Moment hierarchy for the spin-3/2 Heisenberg model on the J₁–J₂–J₃ simple cubic lattice, J = (1, 0.4, 0.4)

Spins 3/2 sit on the infinite J₁–J₂–J₃ simple cubic lattice. Its 3D cell has one site (A), and A(1,0,0) is A shifted by (1,0,0) cells. Each cell's 13 bonds form three symmetry classes:
class 1, J₁ = 1: A–A(1,0,0), A–A(0,1,0), A–A(0,0,1) (first neighbours, making a connected net)
class 2, J₂ = 0.4: A–A(1,1,0), A–A(1,−1,0), A–A(1,0,1), A–A(1,0,−1), A–A(0,1,1), A–A(0,1,−1) (second neighbours, making separate nets)
class 3, J₃ = 0.4: A–A(1,1,1), A–A(1,1,−1), A–A(1,−1,1), A–A(1,−1,−1) (third neighbours, making separate nets)
H = Σ J Sᵢ·Sⱼ counts each bond once, with ħ = 1. Bound the ground-state energy per site, e.

Bounds and proved ranges are rounded outwards (lower ends down, upper ends up), and a tiny safety margin can shift even round values. Gaps and percentages come from the printed numbers.

Let c₁, c₂, c₃ be the means of ⟨S·S⟩ over each class. Then e = 3c₁ + 2.4 c₂ + 1.6 c₃. Adding angular momenta shows 6c₁ + 8c₃ ≥ −33 on a 14-arm star and 12c₁ + 12c₂ + 4c₃ ≥ −15 on an 8-site simplex (A, A(1,0,0), A(0,−1,0), A(0,0,−1), A(1,−1,0), A(1,0,−1), A(0,−1,−1), A(1,−1,−1)). Multiplying by 0.1 and 0.2 and summing gives e ≥ −6.3000.

Any state bounds e from above. These repeat a unit along the given cell vectors, perhaps with commuting or disjoint gates on top, so that interval arithmetic can evaluate them on the infinite lattice.
optimized unit | repeated by | e ≤
two unentangled spins | (1,1,0) (1,0,1) (0,1,1) | −4.95 + 10⁻⁶
two spins with 26 commuting gates exp(−iθSᶻSᶻ), one a bond, in local axes | (1,1,0) (1,0,1) (0,1,1) | −5.3640
one 8-site cluster | (2,0,0) (0,2,0) (0,0,2) | −5.2022
one 8-site cluster joined by four 2-site gates | (2,0,0) (0,2,0) (0,0,2) | −5.2775

The matrix ⟨P†Q⟩ over any list of operators is positive semidefinite in every state. A ground state averaged over symmetries keeps its energy, so entries can be equated under translations and 48 point operations, and many vanish or coincide by spin symmetries and time reversal. Optimizing over the remaining entries, or moments, is a semidefinite program, whose dual certificate is verified in interval arithmetic. The list is centred on A, with 1 included, and reach is the sum of an operator's sites' distances from the centre, in bonds. For example, with A, A(1,0,0), A(1,1,0) as sites 0 to 2, the matrix's real part, summed over components, includes
P \ Q | S₀ | S₁ | S₂ | iS₀×S₁ | iS₀×S₂
S₀ | 15/4 | c₁ | c₂ | −c₁ | −c₂
S₁ | c₁ | 15/4 | c₁ | c₁ | 0
S₂ | c₂ | c₁ | 15/4 | 0 | c₂
iS₀×S₁ | −c₁ | c₁ | 0 | 225/16 − c₁ − ⟨(S₀·S₁)²⟩ | (15/4)c₁ − Re⟨(S₀·S₁)(S₀·S₂)⟩
iS₀×S₂ | −c₂ | 0 | c₂ | (15/4)c₁ − Re⟨(S₀·S₁)(S₀·S₂)⟩ | 225/16 − c₂ − ⟨(S₀·S₂)²⟩

rung | operators added (how many) | moments | e ≥ | relative gap to −5.3640 | uncertified c₁, c₂, c₃ | seconds
1 | Sᵢ to reach 1 (27) | 9 | −8.2501 | 54% | −3.75, 3.75, −3.75 | <0.1
2 | Sᵢ·Sⱼ on bonds to reach 2 (158) | 151 | −8.2501 | 54% | −3.75, 3.75, −3.75 | 0.4
3 | Sᵢ×Sⱼ on bonds to reach 2 (158) | 325 | −5.6294 | 4.9% | −2.31, 2.02, −2.21 | 1
4 | rank-2 SᵢSⱼ on bonds to reach 2 (158) | 325 | −5.6292 | 4.9% | −2.31, 2.02, −2.21 | 2
5 | Sᵢ to reach 2 (125) | 350 | −5.5671 | 3.8% | −2.37, 2.10, −2.18 | 3
Rank 2 is the symmetric traceless part of the tensor product. The levels of a bond require −c₂ ≥ −2.25, but rungs 1 and 2 have −3.75 and −3.75. Rung 3 has −2.02.

Starting from rung 4's −5.6292, each group of operators is either dropped or extended by one shell:
operators | e ≥ if dropped | next reach (how many) | moments | e ≥ if extended
Sᵢ | −7.0766 | 2 (125) | 350 | −5.5671
Sᵢ·Sⱼ on bonds | −6.5070 | not run | – | –
Sᵢ×Sⱼ on bonds | −8.2501 | not run | – | –
rank-2 SᵢSⱼ on bonds | −5.6294 | not run | – | –
Dropping Sᵢ×Sⱼ on bonds costs most, 2.6209 or 988% of that rung's gap.

Rung 5 raises the −6.3000 worked out above to −5.5671, with a separate certificate that isn't printed. So −5.5671 ≤ e ≤ −5.3640, which is 0.4140 to 0.6171 below the unentangled state's −4.95. Minimizing and maximizing a mean under rung 4 and e ≤ −5.3640 bounds it too.
symmetry-averaged mean | rung 5, uncertified | best trial state | proved range
c₁ | −2.373 | −2.364 | −2.452 to −1.670
c₂ | 2.099 | 2.184 | ≥ 1.363
c₃ | −2.179 | −2.195 | −2.480 to −1.670
S·S on A–A(2,0,0) (2 steps) | 2.160 | not run | ≥ 1.214
S·S on A–A(2,1,0) (2 steps) | −2.035 | not run | −2.390 to −1.028

At other values of J₃, rung 4 and a state with commuting gates, its repeating unit and angles chosen afresh for each row, give these bounds, beside the rung's uncertified means:
J₃ | e ≥ | e ≤ | relative gap | c₁ | c₂ | c₃ | S·S on A–A(2,0,0)
−0.2 | −6.4109 | −6.1540 | 4.2% | −0.96 | −0.75 | 2.18 | 2.23
0 | −4.7152 | −4.4265 | 6.5% | −1.06 | −0.65 | 2.00 | 2.17
0.2 | −4.0284 | −3.6855 | 9.3% | −2.29 | 1.73 | −1.62 | 2.07
0.6 | −7.4716 | −7.1542 | 4.4% | −2.14 | 1.94 | −2.37 | 2.37
0.8 | −9.3889 | −8.9820 | 4.5% | −2.10 | 1.93 | −2.42 | 2.39
1.2 | −13.3020 | −12.6815 | 4.9% | −1.97 | 1.86 | −2.47 | 2.41